Spectral gap of a quantum tree with eleven vertices and ten wires

The wires are BC, DG, FJ, HK of length 1; AB, BD, DE, DF, FH, HI of length 3. The Hamiltonian is −d²/dx², with ψ continuous and outgoing slopes that add up to zero at each vertex, so λ₁ = 0. Bound the gap λ₂. Which wire's length matters most?

Bounds are rounded outwards (lower ones down, upper ones up). Percentages and ratios come from the printed bounds.

Cutting any wire disconnects the graph, so rearrangement compares it only with an interval of the same length 22 (Nicaise): λ₂ ≥ π²/484 ≥ 0.0203.

From above, take ψ linear on each wire, with A = −10, B = −9, C = −9, D = −4, E = −4, F = 4, G = −4, H = 10, I = 12, J = 4, K = 10.

wire | ℓ | ∫ψ′² | ∫ψ | ∫ψ²
AB | 3 | 1/3 | −57/2 | 271
BC | 1 | 0 | −9 | 81
BD | 3 | 25/3 | −39/2 | 133
DE | 3 | 0 | −12 | 48
DF | 3 | 64/3 | 0 | 16
DG | 1 | 0 | −4 | 16
FH | 3 | 12 | 21 | 156
FJ | 1 | 0 | 4 | 16
HI | 3 | 4/3 | 33 | 364
HK | 1 | 0 | 10 | 100
all | 22 | 130/3 | −5 | 1201

With its mean removed, λ₂ ≤ (130/3)/(1201 − (−5)²/22) = 2860/79191 ≤ 0.03612.

On all such functions, ∫ψ′² − 0.033∫ψ² has the diagonal (0.3003, 1.590, 0.989, 1.89, 0.3003, 1.590, 0.989, 1.590, 0.3003, 0.989, 0.989) and the off-diagonals −1.0055 for ℓ = 1 and −0.3498 for ℓ = 3. Of its pivots 0.300, 1.18, 0.134, 1.12, 0.192, 1.42, −0.590, 1.53, 0.220, 0.453, 0.031, one is negative, so these functions' gap exceeds 0.033. The rest of a general ψ vanishes at the vertices, adds its energy without a cross term, and costs at least π²/9. By Cauchy–Schwarz, 1/λ₂ ≤ 1/0.033 + 9/π², so λ₂ ≥ 0.03203. Dividing the wires into equal elements, the same two arguments give:

length | nodes | lower | upper | width/upper | time
1 | 23 | 0.03503 | 0.03517 | 0.40% | 2 ms
1/2 | 45 | 0.035056 | 0.035088 | 0.091% | 3 ms
1/4 | 89 | 0.0350601 | 0.0350680 | 0.023% | 6 ms
1/8 | 177 | 0.0350611 | 0.0350632 | 0.0060% | 20 ms

On a wire of length ℓ, a solution of energy k² is fixed by its end values, which allows an exact count. The number of levels below k² is Σ⌊kℓ/π⌋ plus the number of negative Gaussian pivots of the vertex matrix with diagonal Σ cot kℓ and off-diagonals −1/sin kℓ.

Here every kℓ is below π, so only the pivots count.

k | pivots, A to K | count
0.18724 | 1.59, 6.24, 0.652, 5.47, 0.944, 7.37, −4.91, 8.11, 1.15, 2.23, 0.00017 | 1
0.18725 | 1.59, 6.24, 0.652, 5.47, 0.944, 7.37, −4.91, 8.10, 1.15, 2.23, −6.3×10⁻⁵ | 2

The count alone gives 0.0350588 ≤ λ₂ ≤ 0.0350626, and its lower bound is 1.7 times the first one. The elements' best lower bound is sharper, so in all 0.0350611 ≤ λ₂ ≤ 0.0350626.

Shortening a wire cannot lower λ₂. Here each in turn loses a length of 1/2.

wire | trial ψ at its vertices | new λ₂ ≥ | new λ₂ ≤ | change of midpoint
DF | −4, 4 | 0.037958 | 0.037959 | +8.3%
FH | 4, 10 | 0.037620 | 0.037622 | +7.3%
BD | −9, −4 | 0.036818 | 0.036819 | +5.0%
HI | 10, 12 | 0.037180 | 0.037181 | +6.0%
AB | −10, −9 | 0.036530 | 0.036531 | +4.2%
BC | −9, −9 | 0.036170 | 0.036171 | +3.2%
DE | −4, −4 | 0.035298 | 0.035299 | +0.67%
DG | −4, −4 | 0.035243 | 0.035244 | +0.52%
FJ | 4, 4 | 0.035314 | 0.035316 | +0.72%
HK | 10, 10 | 0.036641 | 0.036642 | +4.5%

Among these, the largest rise is 8.3%, for DF.